# A lower bound from sets of anticommuting Pauli strings: one Se–O σ bond and one lone pair of the molecule O[Se]O

The molecule H₂O₂Se (SMILES O[Se]O, with its heavy atoms numbered from the left). Bond lengths in Å: O1–Se 1.79. We keep 4 electrons in 3 localized RHF/def2-SVP orbitals, and freeze the other 48. Filled in the mean field: 1 = s(Se), 2 = σ(O1–Se). Empty: 3 = σ*(O1–Se). Only the repulsion integrals that round to at least 20 millihartree in size are kept, and the mean field of the others is included in h.

H = Σ h_pq E_pq + ½ Σ (pq|rs) (E_pq E_rs − δ_qr E_ps), where E_pq = a†_p↑ a_q↑ + a†_p↓ a_q↓. It is defined by these rounded integrals, in units of 10 millihartree, with h_pq = h_qp and (pq|rs) = (qp|rs) = (rs|pq). Any others are zero.
h11 = −191, h22 = −224, h33 = −139, h12 = −18, h13 = 13, h23 = −3
(11|11) = 52, (11|22) = 33, (11|33) = 38, (22|22) = 74, (22|33) = 52, (33|33) = 45
(12|12) = 2, (13|13) = 6, (23|23) = 14
(11|13) = 2, (11|23) = −7, (22|12) = 3, (22|13) = −8, (22|23) = 14, (33|13) = −3, (33|23) = 5
(12|13) = −3

Proved bounds are rounded outwards, and the gaps between them come from the printed numbers. Means, estimates and other approximate numbers below are rounded one at a time, so a list of them can miss its exact total in the last digit, and one that shows as zero may just be small. The bounds and gains that are used to compare choices come from unrounded coefficients, so a proof with rounded ones can differ from them. Choices that are combined are tuned again together, so their gains do not simply add.

The aim is to bound the lowest energy E with two up and two down electrons from below, mainly by using which terms of H anticommute.

## Pauli strings

Give each spin orbital a qubit, and write a string as its 3 up qubits, a dot and its 3 down qubits. The Jordan–Wigner mapping turns an occupation into (1 − Z)/2, and a hop a†_p a_q + a†_q a_p into (XZ…ZX + YZ…ZY)/2, running from p to q. With fixed numbers of up and down electrons, exchanging X and Y in a half that has an even number of each, as all of ours do, leaves a string's mean unchanged, and so does exchanging the two halves, in a ground state that is even or odd under reversing all spins. So we may add up the coefficients of such equivalent strings, and later use whichever of them is convenient. Then E is the mean, in that ground state, of
−399.25 + 98 ZII·III + 110 IZI·III + 36.5 IIZ·III + 15.5 ZZI·III + 16 ZIZ·III + 13 ZII·ZII + 16.5 ZII·IZI + 19 ZII·IIZ + 19 IZZ·III + 18.5 IZI·IZI + 26 IZI·IIZ + 11.25 IIZ·IIZ − 33 XXI·III − 3 XXI·IZI + 8 XIX·III + 9 XZX·III − 2 XZX·ZII + 8 XZX·IZI + 3 XZX·IIZ + 2 IXX·III + 4 ZXX·III + 7 IXX·ZII − 14 IXX·IZI − 5 IXX·IIZ + 2 XXI·XXI − 6 XXI·XZX + 6 XZX·XZX + 14 IXX·IXX

Each string P has P² = 1, so 1 ± P = (1 ± P)²/2 is a square. Bounding every string by itself gives E ≥ −399.25 − 525.25 = −924.5.

## A trial state

H is small enough to diagonalize numerically, so we use the ground state and its energy to choose a short trial state, allowing up to nine configurations and 36 determinants in all. For an upper bound, mix these configurations, where |220⟩ means a†_1↑ a†_1↓ a†_2↑ a†_2↓ acting on the vacuum, and so on:
φ1 = |220⟩
φ2 = |202⟩
φ3 = |022⟩
The determinant |220⟩ has the energy −2·191 − 2·224 + 52 + 74 + 4·33 − 2·2 = −576. By the Slater–Condon rules, the lower triangle of ⟨φi|H + 576|φj⟩ is
φ1: 0
φ2: 14, 153
φ3: 6, 2, 149
Take ψ = 20 φ1 − 2 φ2 − φ3. Then ⟨ψ|H + 576|ψ⟩ = −591 and ⟨ψ|ψ⟩ = 405, so E ≤ −576 − 591/405 ≤ −577.45.

## Using the numbers of electrons

A term c P wastes |c| + c ⟨P⟩, which we work out, like the later slacks and sums of squares, from unrounded means. In ψ, the strings with only Z waste about 224.4, and the others waste 122.7. But the numbers of electrons are fixed, so
M↑ = 1 + ZII·III + IZI·III + IIZ·III
is zero. So we can add ½ (M B + B M) for any B, which is the product M B without the pairs of strings that anticommute. Each string in B adds its coefficient to all its products with a single Z, so it can reduce several of them at once. We can also subtract a product (1 ± P)(1 ± P′) of commuting strings, which is a square, and wastes little if one factor nearly vanishes in ψ. We let B have a constant, each single Z and each hop with a nonzero (pq|rr), and allow every product in which P and P′ are single Z, or are ZZ that share a Z. We expect good multiples to cancel the strings whose signs are wrong for ψ, and to leave large ones with the right sign, as the next step will need those. To find the multiples, we don't use ψ, but look ahead, and tune them for a high bound together with sets of anticommuting strings of any size, with a small penalty on the products. We keep those multiples throughout, though others may suit single strings or pairs better. With multiples that were tuned numerically, together with anticommuting sets, adding
M↑ (−25 − 5.25 ZII·III − 10.25 IZI·III − 0.25 IIZ·III − 7.75 III·ZII − 14.75 III·IZI − 11.25 III·IIZ − 6 XZX·III − 4 IXX·III − 3 III·XZX + 2 III·IXX)
and subtracting
5.25(1 + ZII·III)(1 + III·ZII) + 3.75(1 + IZI·III)(1 + III·IZI)
leaves the constant −449 and these strings.

| string | coefficient | mean in ψ |
| --- | --- | --- |
| ZII·III | 49.5 | −1.00 |
| IZI·III | 52.5 | −0.98 |
| ZIZ·III | 10.5 | −0.98 |
| ZII·IZI | −6 | 0.98 |
| IZZ·III | 8.5 | −1.00 |
| XXI·III | −33 | 0.00 |
| XXI·IZI | −3 | 0.00 |
| XIX·III | 2 | 0.00 |
| XZX·ZII | −5 | 0.00 |
| XZX·IZI | 5 | 0.00 |
| IXX·ZII | 9 | 0.00 |
| IXX·IZI | −12 | 0.00 |
| IXX·IIZ | −3 | 0.00 |
| XXI·XXI | 2 | 0.01 |
| XXI·XZX | −6 | 0.00 |
| XZX·XZX | 6 | −0.10 |
| IXX·IXX | 14 | −0.20 |

The products waste about 0.2. Now the strings with only Z waste about 1.7 and the others 96.7, and bounding each by itself gives E ≥ −449 − 227 = −676.

## Pairs of anticommuting strings

Two strings anticommute when the number of places at which they have different letters, neither of them I, is odd. If all the strings in A = Σ c P anticommute with each other, their cross terms cancel and A² = Σ c². So for any r ≥ √(Σ c²), r + A ≥ (r + A)²/2r ≥ 0, and the whole set costs r in place of Σ |c|. We take r to be that root, rounded up. A small term x that joins a large term z then adds only about x²/2z. So we expect a string whose mean is small to do best with a partner that is large and already has the right sign. A large string can be divided among several sets, and it is best divided in proportion to the sizes of its partners.

Searching numerically through the 104 inequivalent pairs for the best bound, and then dropping any that add little, gives these.

| set | r | slack in ψ |
| --- | --- | --- |
| 36.5 ZII·III − 27.9 XXI·III | 45.95 | 9.63 |
| 6.7 IZI·III − 5.1 XXI·III | 8.43 | 1.86 |
| 5.1 IZZ·III − 3 XXI·IZI | 5.92 | 0.85 |
| 6.5 ZII·III − 5 XZX·ZII | 8.21 | 1.74 |
| 6.5 ZII·III + 5 XZX·IZI | 8.21 | 1.74 |
| 10.5 ZIZ·III + 9 IYY·ZII | 13.83 | 3.54 |
| 15.7 IZI·III − 12 IYY·IZI | 19.77 | 4.38 |
| 3.9 IZI·III − 3 IYY·IIZ | 4.93 | 1.11 |
| 3.4 IZZ·III + 2 XXI·XXI | 3.95 | 0.59 |
| 7.8 IZI·III − 6 XXI·XZX | 9.85 | 2.20 |
| −6 ZII·IZI + 6 XZX·XZX | 8.49 | 2.05 |
| 18.4 IZI·III + 14 IYY·IXX | 23.13 | 2.33 |

That leaves, outside any set,
2 XIX·III
whose sizes add up to 2, with a slack of about 2.00 in ψ.
Hence E ≥ −449 − 45.95 − 8.43 − 5.92 − 8.21 − 8.21 − 13.83 − 19.77 − 4.93 − 3.95 − 9.85 − 8.49 − 23.13 − 2 = −611.67.

## Larger sets

The same square shows that the means of anticommuting strings obey the uncertainty relation Σ ⟨P⟩² ≤ 1. The bound above, with its best shares, would be reached if each string had the mean −c/r of its set, or ±1 outside any set. A larger set can help only if those means break the relation. Repeat the numerical search, with sets of any size. Its result includes seven larger sets. The table has the three with the largest r, and for comparison four random sets, cut to their three largest strings. The last column is what each would add alone to the pairs' bound (computed, not proved).

| source | strings | means that reach the bound | their sum of squares | the same sum in ψ | gain |
| --- | --- | --- | --- | --- | --- |
| the search | ZII·III, XXI·III, XZX·ZII, XZX·XXI, XZX·XZX | −0.79, 0.61, 0.61, 0.61, −0.71 | 2.24 | 1.00 | 7.9 |
| the search | IZI·III, XXI·III, IYY·ZII | −0.79, 0.61, −0.65 | 1.42 | 0.96 | 1.6 |
| the search | IZI·III, XXI·III, IYY·IZI, IYY·IXX | −0.79, 0.61, 0.61, −0.61 | 1.74 | 1.00 | 10.1 |
| random | ZII·IZI, ZII·IYY, YZY·XZX | 0.71, −0.65, −0.71 | 1.42 | 0.96 | 1.3 |
| random | IZZ·III, YYI·XZX, YZY·YYI | −0.86, 0.61, 0.61 | 1.48 | 0.99 | 0.9 |
| random | ZII·XZX, YYI·XZX, IYY·IXX | 0.61, 0.61, −0.61 | 1.11 | 0.04 | 0.1 |
| random | YZY·XXI, XZX·XZX, IXX·IYY | 0.61, −0.71, −0.61 | 1.24 | 0.05 | 0.2 |

In full, that search gives these sets.

| set | r | slack in ψ |
| --- | --- | --- |
| 8.5 IZZ·III − 2.3 XXI·III + 2 YIY·III | 9.03 | 0.57 |
| 21.7 IZI·III − 6.2 XXI·III + 9 IYY·ZII | 24.3 | 3.03 |
| 49.5 ZII·III − 13.2 XXI·III − 5 XZX·ZII − 6 XZX·XXI + 6 XZX·XZX | 52.17 | 2.32 |
| 9.5 IZI·III − 1.6 XXI·IZI − 3 IYY·IIZ + 2 XXI·XXI + 2.7 IXX·IYY | 10.64 | 0.81 |
| 21.3 IZI·III − 6 XXI·III − 6.4 IYY·IZI + 6 IYY·IXX | 23.81 | 1.75 |
| 10.5 ZIZ·III − 3 XXI·III − 3.2 IYY·IZI + 3 IYY·IXX | 11.77 | 0.88 |
| −6 ZII·IZI − 2.3 XXI·III + 5 XZX·IZI − 1.4 IZI·XXI − 2.4 IZI·IYY + 2.3 IYY·IXX | 8.91 | 2.60 |

Hence E ≥ −449 − 9.03 − 24.3 − 52.17 − 10.64 − 23.81 − 11.77 − 8.91 = −589.63.

## Result

So −589.63 ≤ E ≤ −577.45 is proved for this Hamiltonian. The window is 12.18 wide (about 122 millihartree). Diagonalizing in floating point gives E ≈ −577.60, which isn't part of the proof.

# The same method for one Se–O σ bond and one lone pair of the molecule O[Se]O with its O1–Se and Se–O3 bonds stretched to 2.30 Å

The molecule H₂O₂Se (SMILES O[Se]O, with its heavy atoms numbered from the left), with its O1–Se and Se–O3 bonds stretched from 1.79 to 2.30 Å. We keep 4 electrons in 3 localized RHF/def2-SVP orbitals, and freeze the other 48. Filled in the mean field: 1 = s(Se), 2 = σ(O1–Se). Empty: 3 = σ*(O1–Se). Only the repulsion integrals that round to at least 20 millihartree in size are kept, and the mean field of the others is included in h.

H = Σ h_pq E_pq + ½ Σ (pq|rs) (E_pq E_rs − δ_qr E_ps), where E_pq = a†_p↑ a_q↑ + a†_p↓ a_q↓. It is defined by these rounded integrals, in units of 10 millihartree, with h_pq = h_qp and (pq|rs) = (qp|rs) = (rs|pq). Any others are zero.
h11 = −193, h22 = −164, h33 = −138, h12 = −13, h13 = 9, h23 = 4
(11|11) = 51, (11|22) = 30, (11|33) = 36, (22|22) = 53, (22|33) = 45, (33|33) = 43
(12|12) = 3, (13|13) = 6, (23|23) = 16
(11|13) = 2, (11|23) = −10, (22|12) = 3, (22|13) = −5, (22|23) = 12, (33|12) = 2, (33|13) = −3, (33|23) = 5
(12|13) = −4

The aim is to bound the lowest energy E with two up and two down electrons from below, mainly by using which terms of H anticommute.

## Pauli strings

Give each spin orbital a qubit, and write a string as its 3 up qubits, a dot and its 3 down qubits. With fixed numbers of up and down electrons, exchanging X and Y in a half that has an even number of each, as all of ours do, leaves a string's mean unchanged, and so does exchanging the two halves, in a ground state that is even or odd under reversing all spins. So we may add up the coefficients of such equivalent strings, and later use whichever of them is convenient. Then E is the mean, in that ground state, of
−359.75 + 106 ZII·III + 72 IZI·III + 46.5 IIZ·III + 13.5 ZZI·III + 15 ZIZ·III + 12.75 ZII·ZII + 15 ZII·IZI + 18 ZII·IIZ + 14.5 IZZ·III + 13.25 IZI·IZI + 22.5 IZI·IIZ + 10.75 IIZ·IIZ − 19 XXI·III − 2 XXZ·III − 3 XXI·IZI − 2 XXI·IIZ + 5 XIX·III + 7 XZX·III − 2 XZX·ZII + 5 XZX·IZI + 3 XZX·IIZ + 9 IXX·III + 6 ZXX·III + 10 IXX·ZII − 12 IXX·IZI − 5 IXX·IIZ + 3 XXI·XXI − 8 XXI·XZX + 6 XZX·XZX + 16 IXX·IXX

Bounding every string by itself gives E ≥ −359.75 − 482.75 = −842.5.

## A trial state

H is small enough to diagonalize numerically, so we use the ground state and its energy to choose a short trial state, allowing up to nine configurations and 36 determinants in all. For an upper bound, mix these configurations, where |↑↓2⟩ means a†_1↑ a†_2↓ a†_3↑ a†_3↓ acting on the vacuum, and so on:
φ1 = |220⟩
φ2 = |202⟩
φ3 = |022⟩
φ4 = |↑↓2⟩ − |↓↑2⟩
The determinant |220⟩ has the energy −2·193 − 2·164 + 51 + 53 + 4·30 − 2·3 = −496. By the Slater–Condon rules, the lower triangle of ⟨φi|H + 496|φj⟩ is
φ1: 0
φ2: 16, 60
φ3: 6, 3, 136
φ4: 0, −18, −12, 158
Take ψ = 50 φ1 − 13 φ2 − 2 φ3 − 2 φ4. Then ⟨ψ|H + 496|ψ⟩ = −11560 and ⟨ψ|ψ⟩ = 2681, so E ≤ −496 − 11560/2681 ≤ −500.31.

## Using the numbers of electrons

A term c P wastes |c| + c ⟨P⟩, which we work out, like the later slacks and sums of squares, from unrounded means. In ψ, the strings with only Z waste about 227.7, and the others waste 114.5. But the numbers of electrons are fixed, so
M↑ = 1 + ZII·III + IZI·III + IIZ·III
is zero. So we can add ½ (M B + B M) for any B, which is the product M B without the pairs of strings that anticommute. With multiples that were tuned numerically, together with anticommuting sets, adding
M↑ (−37.5 − 8.25 ZII·III − 5.25 IZI·III − 0.75 IIZ·III − 8 III·ZII − 12.5 III·IZI − 10 III·IIZ + 2 XXI·III − 4 XZX·III − 6 IXX·III − 3 III·XZX − 3 III·IXX)
and subtracting
4.75(1 + ZII·III)(1 + III·ZII) + 2(1 + IZI·III)(1 + III·IZI) + 0.75(1 − IIZ·III)(1 − III·IIZ)
leaves the constant −419 and these strings.

| string | coefficient | mean in ψ |
| --- | --- | --- |
| ZII·III | 42.75 | −0.99 |
| IZI·III | 12.75 | −0.87 |
| IIZ·III | −0.25 | 0.86 |
| ZIZ·III | 6 | −0.87 |
| ZII·IZI | −5.5 | 0.87 |
| IZZ·III | 8.5 | −0.99 |
| IZI·IZI | −1.25 | 0.99 |
| XXI·III | −17 | 0.02 |
| XXI·IZI | −3 | 0.02 |
| XXI·IIZ | −2 | −0.02 |
| XIX·III | 1 | 0.00 |
| XZX·ZII | −5 | 0.00 |
| XZX·IZI | 2 | 0.00 |
| IXX·ZII | 7 | 0.00 |
| IXX·IZI | −15 | 0.00 |
| IXX·IIZ | −8 | 0.00 |
| XXI·XXI | 3 | 0.02 |
| XXI·XZX | −8 | 0.00 |
| XZX·XZX | 6 | −0.07 |
| IXX·IXX | 16 | −0.48 |

The products waste about 0.7. Now the strings with only Z waste about 3.5 and the others 84.5, and bounding each by itself gives E ≥ −419 − 170 = −589.

## Pairs of anticommuting strings

Searching numerically through the 135 inequivalent pairs for the best bound, and then dropping any that add little, gives these.

| set | r | slack in ψ |
| --- | --- | --- |
| 18.95 ZII·III − 17 XXI·III | 25.46 | 6.24 |
| 3.4 ZII·III − 3 XXI·IZI | 4.54 | 1.11 |
| 2.3 ZII·III − 2 XXI·IIZ | 3.05 | 0.81 |
| 5.6 ZII·III − 5 XZX·ZII | 7.51 | 1.94 |
| 2.3 ZII·III + 2 XZX·IZI | 3.05 | 0.76 |
| 4.5 IZI·III − 4.3 IYY·IZI | 6.23 | 2.31 |
| 8.25 IZI·III − 8 IYY·IIZ | 11.5 | 4.31 |
| 7 IYY·ZII − 6.8 IZI·IXX | 9.76 | 9.76 |
| 3.4 ZII·III + 3 XXI·XXI | 4.54 | 1.23 |
| 8.5 IZZ·III − 8 XZX·XXI | 11.68 | 3.23 |
| 6.8 ZII·III + 6 XZX·XZX | 9.07 | 1.86 |
| 6 ZIZ·III + 6.2 IYY·IXX | 8.63 | 0.40 |
| −5.5 ZII·IZI + 5.7 IYY·IXX | 7.93 | 0.38 |
| −3.9 IYY·IZI + 4.1 IYY·IXX | 5.66 | 3.67 |

That leaves, outside any set,
−0.25 IIZ·III − 1.25 IZI·IZI + XIX·III
whose sizes add up to 2.5, with a slack of about 1.04 in ψ.
Hence E ≥ −419 − 25.46 − 4.54 − 3.05 − 7.51 − 3.05 − 6.23 − 11.5 − 9.76 − 4.54 − 11.68 − 9.07 − 8.63 − 7.93 − 5.66 − 2.5 = −540.11.

## Larger sets

Repeat the numerical search, with sets of any size. Its result includes seven larger sets. The table has the three with the largest r, and for comparison four random sets, cut to their three largest strings. The last column is what each would add alone to the pairs' bound (computed, not proved).

| source | strings | means that reach the bound | their sum of squares | the same sum in ψ | gain |
| --- | --- | --- | --- | --- | --- |
| the search | ZII·III, XXI·III, XZX·ZII, XZX·XXI, XZX·XZX | −0.75, 0.66, 0.66, 0.69, −0.66 | 2.35 | 0.99 | 8.1 |
| the search | IZI·III, XXI·IIZ, IYY·IZI, XXI·XZX, IXX·IXX | −0.72, 0.66, 0.69, 0.69, −0.72 | 2.43 | 0.99 | 5.7 |
| the search | ZII·III, XXI·III, XZX·IZI, XZX·XXI | −0.75, 0.66, −0.66, 0.69 | 1.91 | 0.99 | 3.5 |
| random | ZIZ·III, XXI·IZI, IYY·ZII | −0.69, 0.66, −0.72 | 1.44 | 0.76 | 1.5 |
| random | ZII·IZI, ZII·IYY, YZY·XZX | 0.69, −0.72, −0.66 | 1.44 | 0.76 | 1.9 |
| random | ZII·IZI, IIZ·IYY, XZX·XZX | 0.69, 0.69, −0.66 | 1.41 | 0.76 | 0.9 |
| random | IZZ·III, YYI·XXI, YYI·XZX | −0.73, −0.66, 0.69 | 1.44 | 0.99 | 1.6 |

In full, that search gives these sets.

| set | r | slack in ψ |
| --- | --- | --- |
| 6 ZIZ·III − 2.1 XXI·III + 5 IYY·ZII | 8.09 | 2.82 |
| −1.25 IZI·IZI − 0.8 XXI·III − 1.9 IYY·IIZ − 0.7 IZI·XXI + 2 ZII·IYY | 3.21 | 1.94 |
| 8.5 IZZ·III + XIX·III + 3 YYI·XXI − 0.9 YYI·XZX | 9.12 | 0.74 |
| 10.7 ZII·III − 2.9 XXI·III + 2 XZX·IZI − 1.2 XZX·XXI | 11.33 | 0.63 |
| 32.05 ZII·III − 8.5 XXI·III − 3.8 XZX·ZII − 3.5 XZX·XXI + 4.6 XZX·XZX | 33.88 | 1.49 |
| 12.75 IZI·III − 2 XXI·IIZ − 15 IYY·IZI − 2.4 XXI·XZX + 11 IXX·IXX | 22.77 | 6.38 |
| −5.5 ZII·IZI − 2.3 XXI·IZI − 1.2 XZX·ZII − 2.7 III·XXI − 6.1 IIZ·IYY + 1.4 XZX·XZX + 5 IXX·IYY | 10.42 | 3.00 |

That leaves, outside any set,
−0.25 IIZ·III
whose sizes add up to 0.25, with a slack of about 0.03 in ψ.
Hence E ≥ −419 − 8.09 − 3.21 − 9.12 − 11.33 − 33.88 − 22.77 − 10.42 − 0.25 = −518.07.

## Result

So −518.07 ≤ E ≤ −500.31 is proved for this Hamiltonian. The window is 17.76 wide (about 178 millihartree). Diagonalizing in floating point gives E ≈ −500.51, which isn't part of the proof.

# The same method for one Se–O σ bond and one lone pair of the molecule O[Se]O with its O1–Se and Se–O3 bonds stretched to 2.70 Å

The molecule H₂O₂Se (SMILES O[Se]O, with its heavy atoms numbered from the left), with its O1–Se and Se–O3 bonds stretched from 1.79 to 2.70 Å. We keep 4 electrons in 3 localized RHF/def2-SVP orbitals, and freeze the other 48. Filled in the mean field: 1 = s(Se), 2 = σ(O1–Se). Empty: 3 = σ*(O1–Se). Only the repulsion integrals that round to at least 20 millihartree in size are kept, and the mean field of the others is included in h.

H = Σ h_pq E_pq + ½ Σ (pq|rs) (E_pq E_rs − δ_qr E_ps), where E_pq = a†_p↑ a_q↑ + a†_p↓ a_q↓. It is defined by these rounded integrals, in units of 10 millihartree, with h_pq = h_qp and (pq|rs) = (qp|rs) = (rs|pq). Any others are zero.
h11 = −191, h22 = −143, h33 = −133, h12 = −9, h13 = 8, h23 = 8
(11|11) = 50, (11|22) = 29, (11|33) = 34, (22|22) = 45, (22|33) = 42, (33|33) = 41
(12|12) = 3, (13|13) = 6, (23|23) = 18
(11|23) = −11, (22|12) = 3, (22|13) = −4, (22|23) = 11, (33|13) = −2, (33|23) = 6
(12|13) = −4

The aim is to bound the lowest energy E with two up and two down electrons from below, mainly by using which terms of H anticommute.

## Pauli strings

Give each spin orbital a qubit, and write a string as its 3 up qubits, a dot and its 3 down qubits. With fixed numbers of up and down electrons, exchanging X and Y in a half that has an even number of each, as all of ours do, leaves a string's mean unchanged, and so does exchanging the two halves, in a ground state that is even or odd under reversing all spins. So we may add up the coefficients of such equivalent strings, and later use whichever of them is convenient. Then E is the mean, in that ground state, of
−341.5 + 107.5 ZII·III + 60 IZI·III + 48.5 IIZ·III + 13 ZZI·III + 14 ZIZ·III + 12.5 ZII·ZII + 14.5 ZII·IZI + 17 ZII·IIZ + 12 IZZ·III + 11.25 IZI·IZI + 21 IZI·IIZ + 10.25 IIZ·IIZ − 15 XXI·III − 3 XXI·IZI + 4 XIX·III + 6 XZX·III + 4 XZX·IZI + 2 XZX·IIZ + 15 IXX·III + 7 ZXX·III + 11 IXX·ZII − 11 IXX·IZI − 6 IXX·IIZ + 3 XXI·XXI − 8 XXI·XZX + 6 XZX·XZX + 18 IXX·IXX

Bounding every string by itself gives E ≥ −341.5 − 460.5 = −802.

## A trial state

H is small enough to diagonalize numerically, so we use the ground state and its energy to choose a short trial state, allowing up to nine configurations and 36 determinants in all. For an upper bound, mix these configurations, where |↑↓2⟩ means a†_1↑ a†_2↓ a†_3↑ a†_3↓ acting on the vacuum, and so on:
φ1 = |220⟩
φ2 = |202⟩
φ3 = |↑↓2⟩ − |↓↑2⟩
φ4 = |2↑↓⟩ − |2↓↑⟩
The determinant |220⟩ has the energy −2·191 − 2·143 + 50 + 45 + 4·29 − 2·3 = −463. By the Slater–Condon rules, the lower triangle of ⟨φi|H + 463|φj⟩ is
φ1: 0
φ2: 18, 30
φ3: 0, −18, 128
φ4: 2, −8, −4, 64
Take ψ = 50 φ1 − 25 φ2 − 3 φ3 − 4 φ4. Then ⟨ψ|H + 463|ψ⟩ = −29270 and ⟨ψ|ψ⟩ = 3175, so E ≤ −463 − 29270/3175 ≤ −472.21.

## Using the numbers of electrons

A term c P wastes |c| + c ⟨P⟩, which we work out, like the later slacks and sums of squares, from unrounded means. In ψ, the strings with only Z waste about 226.4, and the others waste 103.4. But the numbers of electrons are fixed, so
M↑ = 1 + ZII·III + IZI·III + IIZ·III
is zero. So we can add ½ (M B + B M) for any B, which is the product M B without the pairs of strings that anticommute. With multiples that were tuned numerically, together with anticommuting sets, adding
M↑ (−42.25 − 9.75 ZII·III − 3.25 IZI·III − 1.75 IIZ·III − 12.5 III·ZII − 11.25 III·IZI − 4.5 III·IIZ − 4 XZX·III − 7 IXX·III − 6.25 III·IXX)
and subtracting
5.25(1 + IZZ·III)(1 + IZI·IIZ)
leaves the constant −403.75 and these strings.

| string | coefficient | mean in ψ |
| --- | --- | --- |
| ZII·III | 43 | −0.99 |
| IZI·III | 3.25 | −0.59 |
| ZIZ·III | 2.5 | −0.59 |
| ZII·IZI | −9.25 | 0.60 |
| IZZ·III | 1.75 | −0.99 |
| IIZ·IIZ | 0.5 | 0.98 |
| XXI·III | −15 | 0.05 |
| XXI·IZI | −3 | 0.05 |
| XZX·III | 2 | −0.01 |
| XZX·IZI | 4 | −0.01 |
| XZX·IIZ | 2 | 0.01 |
| IXX·III | 1.75 | −0.06 |
| IXX·ZII | 4.75 | 0.06 |
| IXX·IZI | −17.25 | 0.19 |
| IXX·IIZ | −12.25 | −0.19 |
| XXI·XXI | 3 | 0.01 |
| XXI·XZX | −8 | 0.00 |
| XZX·XZX | 6 | 0.00 |
| IXX·IXX | 18 | −0.78 |

The product wastes about 0.1. Now the strings with only Z waste about 7.3 and the others 81.4, and bounding each by itself gives E ≥ −403.75 − 157.25 = −561.

## Pairs of anticommuting strings

Searching numerically through the 125 inequivalent pairs for the best bound, and then dropping any that add little, gives these.

| set | r | slack in ψ |
| --- | --- | --- |
| 15 ZII·III − 15 XXI·III | 21.22 | 5.60 |
| 3 ZII·III − 3 XXI·IZI | 4.25 | 1.13 |
| 2 ZII·III + 2 XZX·III | 2.83 | 0.83 |
| 4 ZII·III + 4 XZX·IZI | 5.66 | 1.65 |
| 2 ZII·III + 2 XZX·IIZ | 2.83 | 0.86 |
| 2.5 ZIZ·III − 3 IYY·IIZ | 3.91 | 3.00 |
| −1.5 ZII·IZI + 1.75 III·IYY | 2.31 | 1.31 |
| −4.3 IXX·IZI + 4.75 ZII·IXX | 6.41 | 5.90 |
| −7.75 ZII·IZI − 9.25 IIZ·IXX | 12.07 | 9.20 |
| 3 ZII·III + 3 XXI·XXI | 4.25 | 1.28 |
| 8 ZII·III − 8 XZX·XXI | 11.32 | 3.37 |
| 6 ZII·III + 6 XZX·XZX | 8.49 | 2.52 |
| 3.25 IZI·III + 3.6 IYY·IXX | 4.85 | 0.13 |
| −12.95 IYY·IZI + 14.4 IYY·IXX | 19.37 | 5.73 |

That leaves, outside any set,
1.75 IZZ·III + 0.5 IIZ·IIZ
whose sizes add up to 2.25, with a slack of about 1.00 in ψ.
Hence E ≥ −403.75 − 21.22 − 4.25 − 2.83 − 5.66 − 2.83 − 3.91 − 2.31 − 6.41 − 12.07 − 4.25 − 11.32 − 8.49 − 4.85 − 19.37 − 2.25 = −515.77.

## Larger sets

Repeat the numerical search, with sets of any size. Its result includes eight larger sets. The table has the three with the largest r, and for comparison four random sets, cut to their three largest strings. The last column is what each would add alone to the pairs' bound (computed, not proved).

| source | strings | means that reach the bound | their sum of squares | the same sum in ψ | gain |
| --- | --- | --- | --- | --- | --- |
| the search | ZII·III, XXI·III, XZX·IZI, XZX·XXI | −0.71, 0.71, −0.71, 0.71 | 2.00 | 0.99 | 6.3 |
| the search | ZII·III, XXI·XXI, XXI·XZX, XZX·YYI, XZX·YZY | −0.71, −0.71, 0.71, 0.71, −0.71 | 2.50 | 0.99 | 5.5 |
| the search | ZII·IZI, XXI·IZI, III·XXI, IIZ·IYY, XZX·XZX, IXX·IYY | 0.64, 0.71, 0.71, 0.77, −0.71, −0.74 | 3.05 | 1.00 | 10.7 |
| random | XXI·III, IYY·IZI, IYY·IXX | 0.71, 0.67, −0.74 | 1.50 | 0.64 | 4.6 |
| random | XXI·III, IZI·IXX, IYY·IXX | 0.71, 0.67, −0.74 | 1.50 | 0.64 | 4.6 |
| random | XXI·III, XZX·XXI, XZX·XZX | 0.71, 0.71, −0.71 | 1.50 | 0.00 | 0.9 |
| random | IYY·IZI, IZI·XZX, IXX·IYY | 0.67, −0.71, −0.74 | 1.50 | 0.64 | 2.4 |

In full, that search gives these sets.

| set | r | slack in ψ |
| --- | --- | --- |
| 0.5 IIZ·IIZ + 2 XZX·III − 5.4 IXX·IZI + 2 IIZ·XZX + 4.75 ZII·IXX | 7.75 | 7.52 |
| 16.7 ZII·III − 4 XXI·III + 2.6 XZX·IZI − 2.1 XZX·XXI | 17.5 | 0.69 |
| 11.9 ZII·III − 2.9 XXI·III − 1.4 XZX·XXI + 1.8 XZX·XZX | 12.46 | 0.49 |
| 14.4 ZII·III + 3 XXI·XXI − 1.7 XXI·XZX − 1.7 XZX·YYI + 2.3 XZX·YZY | 15.09 | 0.79 |
| −5.35 ZII·IZI − 3 XXI·IZI − 3 III·XXI − 8.85 IIZ·IYY + 1.9 XZX·XZX + 6.8 IXX·IYY | 13.23 | 6.14 |
| 3.25 IZI·III − 1.7 XXI·III − 5.1 IYY·IZI + 3.7 IYY·IXX | 7.3 | 1.46 |
| 2.5 ZIZ·III − 1.2 XXI·III − 3.4 IYY·IIZ + 2.6 IYY·IXX | 5.1 | 2.19 |
| −3.9 ZII·IZI + 1.4 XZX·IZI − 2.2 III·XXI − 6.75 IZI·IYY − 1.1 XXI·XZX + 4.9 IYY·IYY | 9.64 | 2.12 |

That leaves, outside any set,
1.75 IZZ·III + 1.75 IXX·III
whose sizes add up to 3.5, with a slack of about 1.65 in ψ.
Hence E ≥ −403.75 − 7.75 − 17.5 − 12.46 − 15.09 − 13.23 − 7.3 − 5.1 − 9.64 − 3.5 = −495.32.

## Result

So −495.32 ≤ E ≤ −472.21 is proved for this Hamiltonian. The window is 23.11 wide (about 231 millihartree). Diagonalizing in floating point gives E ≈ −472.38, which isn't part of the proof.